Where Temple's bound loses for ¹Σ⁺, ³Σ⁺ and ³Π in CHeH⁷⁺ (line, R = 1.5 bohr)

Two electrons move in the continuum around fixed nuclei: C, He and H lie on a line in that order, with spacing R, where R = 1.5. In atomic units Ĥ = h₁ + h₂ + 1/r₁₂, with h = −∇²/2 − 6/r_C − 2/r_He − 1/r_H. Energies omit the nuclear repulsion, 2/1.5 + 12/1.5 + 6/3 ≈ 11.333. The point group is C∞v, of whose rotations about the z axis only multiples of 45° are used to sort the states. In each of the sectors ¹Σ⁺ (totally symmetric), ³Σ⁺ and ³Π (transforming like x), the levels are E₀ ≤ E₁ ≤ …, with each multiplet counted once. How is a trial function's residual spread over kinetic energy, and what does weighting it gain?

Bounds are rounded outwards (lower ones and ρ down, upper ones up), and gaps and percentages come from the printed numbers. Gaps, w and w·m are rounded up, and shares of ‖r‖² down.

Certified lower bounds on the levels of h include −19.672 (1σ), −7.200 (2σ), −6.105 (1π), −5.778 (3σ), −5.357 (4σ), −3.890 (2π) and −3.101 (3π). Their sums bound the levels of Ĥ, as the repulsion is positive. Bazley's projection, 1/r₁₂ ≥ (Q r₁₂ Q)⁻¹ with Q spanned by the pairs of 32 orbitals, restores part of it:

sector | some low configurations without repulsion | Bazley's E₀ ≥ | Bazley's E₁ ≥
¹Σ⁺ | (1σ)² −39.344, 1σ 2σ −26.872, 1σ 3σ −25.450 | −36.011 | −25.870
³Σ⁺ | 1σ 2σ −26.872, 1σ 3σ −25.450, 1σ 4σ −25.029 | −25.926 | −24.297
³Π | 1σ 1π −25.777, 1σ 2π −23.562, 1σ 3π −22.773 | −24.501 | −22.879

For a normalized ψ of K symmetrized correlated Gaussians, λ = ⟨Ĥ⟩ is an upper bound and r = (Ĥ − λ)ψ is the residual. If λ < ρ ≤ E₁, then (Ĥ − E₀)(Ĥ − ρ) ≥ 0, which gives Temple's E₀ ≥ λ − ‖r‖²/(ρ − λ). Even with half its kinetic energy, h is certified to stay above −42. So with T the electrons' kinetic energy and any s > 0, Ĥ + c ≥ (T + s)/2 for c = 84 + s/2. Dividing the product by Ĥ + c discounts the residual's short wavelengths, and gives the weighted bound E₀ ≥ λ − μ(ρ + c)/(ρ − λ) for a certified μ ≥ 2⟨r|(T + s)⁻¹|r⟩. Both norms are rounded up far enough to cover the rounding of λ.

Both norms come from m(t) = ⟨r|exp(−tT)|r⟩, in which kinetic energies above about 1/t are damped: ‖r‖² = m(0), and μ must be at least 2∫exp(−st)m(t)dt over t > 0. That integrand is convex, so trapezoids overestimate it, and any μ ≥ Σ w·m will do. The weight w is exp(−st) times the lengths of the intervals beside t, with 2/s for the unbounded one. Each sector's first table has m for several bases, and that sum for the largest, all rounded up. Its second compares some smaller bases' gaps with their error, estimated by the height δ of their λ above the best one.

¹Σ⁺ has ρ = −25.87, s = 20 and c = 94:

t | m, K = 8 | m, K = 32 | m, K = 128 | w | w·m
0 | 147 | 26.7 | 5.96 | 1.00×10⁻⁸ | 5.96×10⁻⁸
1×10⁻⁸ | not computed | not computed | 2.60 | 5.00×10⁻⁸ | 1.30×10⁻⁷
5×10⁻⁸ | not computed | not computed | 0.790 | 1.90×10⁻⁷ | 1.51×10⁻⁷
2×10⁻⁷ | not computed | not computed | 0.122 | 9.50×10⁻⁷ | 1.16×10⁻⁷
1×10⁻⁶ | not computed | 4.11 | 0.0112 | 4.80×10⁻⁶ | 5.38×10⁻⁸
5×10⁻⁶ | not computed | 0.963 | 0.00271 | 1.90×10⁻⁵ | 5.15×10⁻⁸
2×10⁻⁵ | 37.3 | 0.320 | 0.00115 | 9.50×10⁻⁵ | 1.10×10⁻⁷
0.0001 | 12.3 | 0.0817 | 0.000452 | 0.000480 | 2.17×10⁻⁷
0.0005 | 4.31 | 0.0187 | 0.000153 | 0.00189 | 2.90×10⁻⁷
0.002 | 1.45 | 0.00466 | 4.17×10⁻⁵ | 0.00913 | 3.81×10⁻⁷
0.01 | 0.215 | 0.000939 | 4.73×10⁻⁶ | 0.0393 | 1.86×10⁻⁷
0.05 | 0.0168 | 0.000168 | 2.89×10⁻⁷ | 0.0516 | 1.50×10⁻⁸

The sum is at most 1.77×10⁻⁶. With μ = 1.77×10⁻⁶ and λ = −35.7444144 the gap is 1.77×10⁻⁶·68.13/9.8744144 ≤ 0.0000123, against Temple's 5.96/9.8744144 ≤ 0.604. So E₀ ∈ [−35.7444267, −35.7444144].

K | λ | δ | ‖r‖² | μ | Temple gap/δ | weighted gap/δ
2 | −34.986 | 0.758 | 632 | 1.63 | 91 | 16
4 | −35.558 | 0.186 | 434 | 0.432 | 241 | 16
8 | −35.727 | 0.0174 | 147 | 0.0432 | 857 | 17
16 | −35.7429 | 0.00151 | 67.0 | 0.00349 | 4494 | 16
32 | −35.74431 | 0.000104 | 26.7 | 0.000260 | 26000 | 17

³Σ⁺ has ρ = −24.297, s = 20 and c = 94:

t | m, K = 16 | m, K = 64 | m, K = 256 | w | w·m
0 | 109 | 17.1 | 5.10 | 2.00×10⁻⁷ | 1.02×10⁻⁶
2×10⁻⁷ | not computed | not computed | 0.379 | 1.00×10⁻⁶ | 3.79×10⁻⁷
1×10⁻⁶ | not computed | not computed | 0.0455 | 4.80×10⁻⁶ | 2.19×10⁻⁷
5×10⁻⁶ | not computed | 1.74 | 0.0132 | 1.90×10⁻⁵ | 2.51×10⁻⁷
2×10⁻⁵ | 38.5 | 0.759 | 0.00575 | 9.50×10⁻⁵ | 5.47×10⁻⁷
0.0001 | 13.3 | 0.196 | 0.00250 | 0.000480 | 1.20×10⁻⁶
0.0005 | 5.07 | 0.0536 | 0.000971 | 0.00189 | 1.84×10⁻⁶
0.002 | 1.47 | 0.0154 | 0.000343 | 0.00913 | 3.14×10⁻⁶
0.01 | 0.238 | 0.00267 | 6.67×10⁻⁵ | 0.0393 | 2.63×10⁻⁶
0.05 | 0.0387 | 0.000367 | 6.78×10⁻⁶ | 0.0516 | 3.50×10⁻⁷

The sum is at most 1.16×10⁻⁵. With μ = 1.16×10⁻⁵ and λ = −25.917875 the gap is 1.16×10⁻⁵·69.703/1.620875 ≤ 0.000499, against Temple's 5.10/1.620875 ≤ 3.15. So E₀ ∈ [−25.918374, −25.917875].

K | λ | δ | ‖r‖² | μ | Temple gap/δ | weighted gap/δ
2 | −25.097 | 0.821 | 381 | 1.30 | 580 | 138
4 | −25.633 | 0.285 | 270 | 0.383 | 709 | 70
8 | −25.804 | 0.114 | 182 | 0.175 | 1059 | 71
16 | −25.893 | 0.0249 | 109 | 0.0466 | 2743 | 82

³Π has ρ = −22.879, s = 20 and c = 94 (its Gaussians also reach ³Φ, which Bazley's bound puts above −22.192):

t | m, K = 16 | m, K = 64 | m, K = 256 | w | w·m
0 | 67.3 | 15.4 | 6.38 | 2.00×10⁻⁷ | 1.28×10⁻⁶
2×10⁻⁷ | not computed | not computed | 0.846 | 1.00×10⁻⁶ | 8.46×10⁻⁷
1×10⁻⁶ | not computed | 2.58 | 0.145 | 4.80×10⁻⁶ | 6.96×10⁻⁷
5×10⁻⁶ | not computed | 0.627 | 0.0310 | 1.90×10⁻⁵ | 5.89×10⁻⁷
2×10⁻⁵ | 12.2 | 0.219 | 0.0101 | 9.50×10⁻⁵ | 9.60×10⁻⁷
0.0001 | 3.12 | 0.0601 | 0.00322 | 0.000480 | 1.55×10⁻⁶
0.0005 | 0.791 | 0.0189 | 0.00112 | 0.00189 | 2.12×10⁻⁶
0.002 | 0.236 | 0.00687 | 0.000389 | 0.00913 | 3.56×10⁻⁶
0.01 | 0.0573 | 0.00165 | 8.93×10⁻⁵ | 0.0393 | 3.51×10⁻⁶
0.05 | 0.00963 | 0.000273 | 1.30×10⁻⁵ | 0.0516 | 6.71×10⁻⁷

The sum is at most 1.58×10⁻⁵. With μ = 1.58×10⁻⁵ and λ = −24.484776 the gap is 1.58×10⁻⁵·71.121/1.605776 ≤ 0.000700, against Temple's 6.38/1.605776 ≤ 3.98. So E₀ ∈ [−24.485476, −24.484776].

K | λ | δ | ‖r‖² | μ | Temple gap/δ | weighted gap/δ
2 | −23.711 | 0.774 | 365 | 1.25 | 567 | 138
4 | −24.281 | 0.204 | 265 | 0.353 | 927 | 88
8 | −24.448 | 0.0368 | 147 | 0.0600 | 2546 | 74

At most 2.72 m(t) of ‖r‖² can lie at kinetic energies T < 1/t, so the rest lies higher. That share is shown for the largest basis, using a lower bound on its ‖r‖². The table also gives the factors by which the error and the two norms fall as K grows, and the enclosure's width relative to the ionization energy (the ion's ground energy, from a separate trial function, less this level's upper bound: −19.668 + 35.744 = 16.076 for ¹Σ⁺, −19.668 + 25.917 = 6.249 for ³Σ⁺, −19.668 + 24.484 = 4.816 for ³Π).

sector | share of ‖r‖² | K | δ falls by | μ by | ‖r‖² by | width | seconds for the largest basis
¹Σ⁺ | 1 − 2.72·0.122/5.94 ≥ 94% at T > 5000000 | 8 → 32 | 167 | 166 | 5.5 | 0.000077% | 11
³Σ⁺ | 1 − 2.72·0.379/5.09 ≥ 79% at T > 5000000 | 4 → 16 | 11 | 8.2 | 2.5 | 0.0080% | 36
³Π | 1 − 2.72·0.145/6.34 ≥ 93% at T > 1000000 | 2 → 8 | 21 | 21 | 2.5 | 0.015% | 64